Lower bounds from smaller clusters, for charges (+4, +1, −2, −3) of masses (5, 5, 1, 1)

Four point charges move in continuous three-dimensional space, with H = Σ pᵢ²/2mᵢ + Σᵢ<ⱼ qᵢqⱼ/rᵢⱼ and ħ = 1. Particles 1 to 4 have charges +4, +1, −2, −3 and masses 5, 5, 1, 1. E is the bottom of the spectrum, at zero total momentum. Labels such as 13 name groups of particles. Bound E by splitting H.

Bounds are rounded outwards (lower ones down, upper ones up). Gaps, and percentages of them, come from the printed numbers.

If H is split into pieces, E is at least the sum of their ground energies. An attraction −g/r with kinetic energy νk²/2, where the momentum k is conjugate to the separation, has the ground energy −g²/(2ν). An isolated pair has ν = 1/mᵢ + 1/mⱼ:
attracting pairs | g | ν | energy alone
13 | 8 | 1.2 | −80/3
14 | 12 | 1.2 | −60
23 | 2 | 1.2 | −5/3
24 | 3 | 1.2 | −3.75

Drop the repulsions (12, 34) and divide each particle's kinetic energy equally among its attractions. Rounded down, the pairs get ν₁₃ = ν₁₄ = ν₂₃ = ν₂₄ = 0.6, so E ≥ −½[64/0.6 + 144/0.6 + 4/0.6 + 9/0.6] ≥ −184.17. Better, particle 1 gives all to 14; 2 gives all to 24; 3 gives 0.8 to 13 and 0.2 to 23; 4 gives 0.92 to 14 and 0.08 to 24. Then ν₁₃ = 0.8; ν₁₄ = 1.12; ν₂₃ = 0.2; ν₂₄ = 0.28, and E ≥ −½[64/0.8 + 144/1.12 + 4/0.2 + 9/0.28] ≥ −130.36.

At zero total momentum p₁ can be eliminated, and any combination Σcₙpₙ with cⱼ − cᵢ = 1 (and c₁ = 0) is conjugate to the separation of i and j. A semidefinite program picks
k₁₃ = 0.2p₂ + p₃ + 0.07p₄, ν₁₃ = 1.079
k₁₄ = 0.24p₂ + 0.13p₃ + p₄, ν₁₄ = 1.145
k₂₃ = −0.48p₂ + 0.52p₃ − 0.04p₄, ν₂₃ = 0.336
k₂₄ = −0.69p₂ − 0.11p₃ + 0.31p₄, ν₂₄ = 0.445
To three decimals, Σνk² is 0.398p₂² + 1.195p₃² + 1.194p₄² + 0.403p₂·p₃ + 0.402p₂·p₄ + 0.404p₃·p₄, and twice the kinetic energy is 0.4p₂² + 1.2p₃² + 1.2p₄² + 0.4p₂·p₃ + 0.4p₂·p₄ + 0.4p₃·p₄. Unrounded, the latter minus the former is positive semidefinite. So E ≥ −½[64/1.079 + 144/1.145 + 4/0.336 + 9/0.445] ≥ −108.61.

A triple can also keep part of a repulsion. Each takes a positive part of the kinetic form, which fixes its three ν (rounded here, with their shares of the isolated values; the rest of each is spent in triples that lack that pair). Its energy is at least inf (hφ)/φ for its Hamiltonian h and any φ > 0 (Barta). Here log φ is a polynomial of 255 terms in compactified distances, and Bernstein expansions verify the infimum. With optimized shares:
134: potential −7.28/r₁₃ − 7.56/r₁₄ + 6/r₃₄, with ν₁₃ = 0.9789 (82%), ν₁₄ = 0.7408 (62%), ν₃₄ = 1.2914 (65%). Its pair 14 alone would have −38.58, and the triple is above −40.732.
123: potential −0.72/r₁₃ − 2/r₂₃ + 0.96/r₁₂, with ν₁₃ = 0.2198 (18%), ν₂₃ = 0.7865 (66%), ν₁₂ = 0.2000 (50%). Its pair 23 alone would have −2.543, and the triple is above −2.568.
124: potential −4.44/r₁₄ − 3/r₂₄ + 3.04/r₁₂, with ν₁₄ = 0.4592 (38%), ν₂₄ = 0.4944 (41%), ν₁₂ = 0.0357 (8.9%). Its pair 14 alone would have −21.47, and the triple is above −21.536.
No attraction goes to 234. So E ≥ −40.732 − 2.568 − 21.536 ≥ −64.84.

From above, 200 correlated Gaussians give E ≤ −63.90, in ball arithmetic. Relative to that energy:
pieces | E ≥ | gap | seconds
pairs, equal shares | −184.17 | 188% | –
pairs, tuned shares | −130.36 | 104% | –
pairs, mixed momenta | −108.61 | 70% | 0.02
triples | −64.84 | 1.5% | 53
Thus −64.84 ≤ E ≤ −63.90, from the row for triples. Triples close 98% of the gap that pairs leave.

The rest is uncertified. The triples' own trial energies add up to −64.60, so up to about 26% of their gap comes from bounding them, and the rest from the splitting. With the repulsions dropped, the best triples would give about −106. In the Gaussian state the repulsion is 5.88 (12) and 15.6 (34), or 48% of the pairs' gap of 44.71. Each triple's mean in that state exceeds its bound. The last column is the loss, relative to |E|, of the best splitting without that triple and its copies.
triple | mean | excess, over all copies | loss without it
134 | −40.363 | 0.369 | 36%
123 | −2.281 | 0.287 | 3.1%
124 | −21.256 | 0.280 | 14%

The relaxations' optimal ⟨1/r⟩, beside the Gaussian state's:
pairs | coupling | pairs' optimum | triples' optimum | Gaussians
12 | +4 | dropped | 1.7 | 1.47
13 | −8 | 7.41 | 3.4 | 3.18
14 | −12 | 10.5 | 9.6 | 9.68
23 | −2 | 5.95 | 2.1 | 1.64
24 | −3 | 6.74 | 1.9 | 1.48
34 | +6 | dropped | 2.6 | 2.60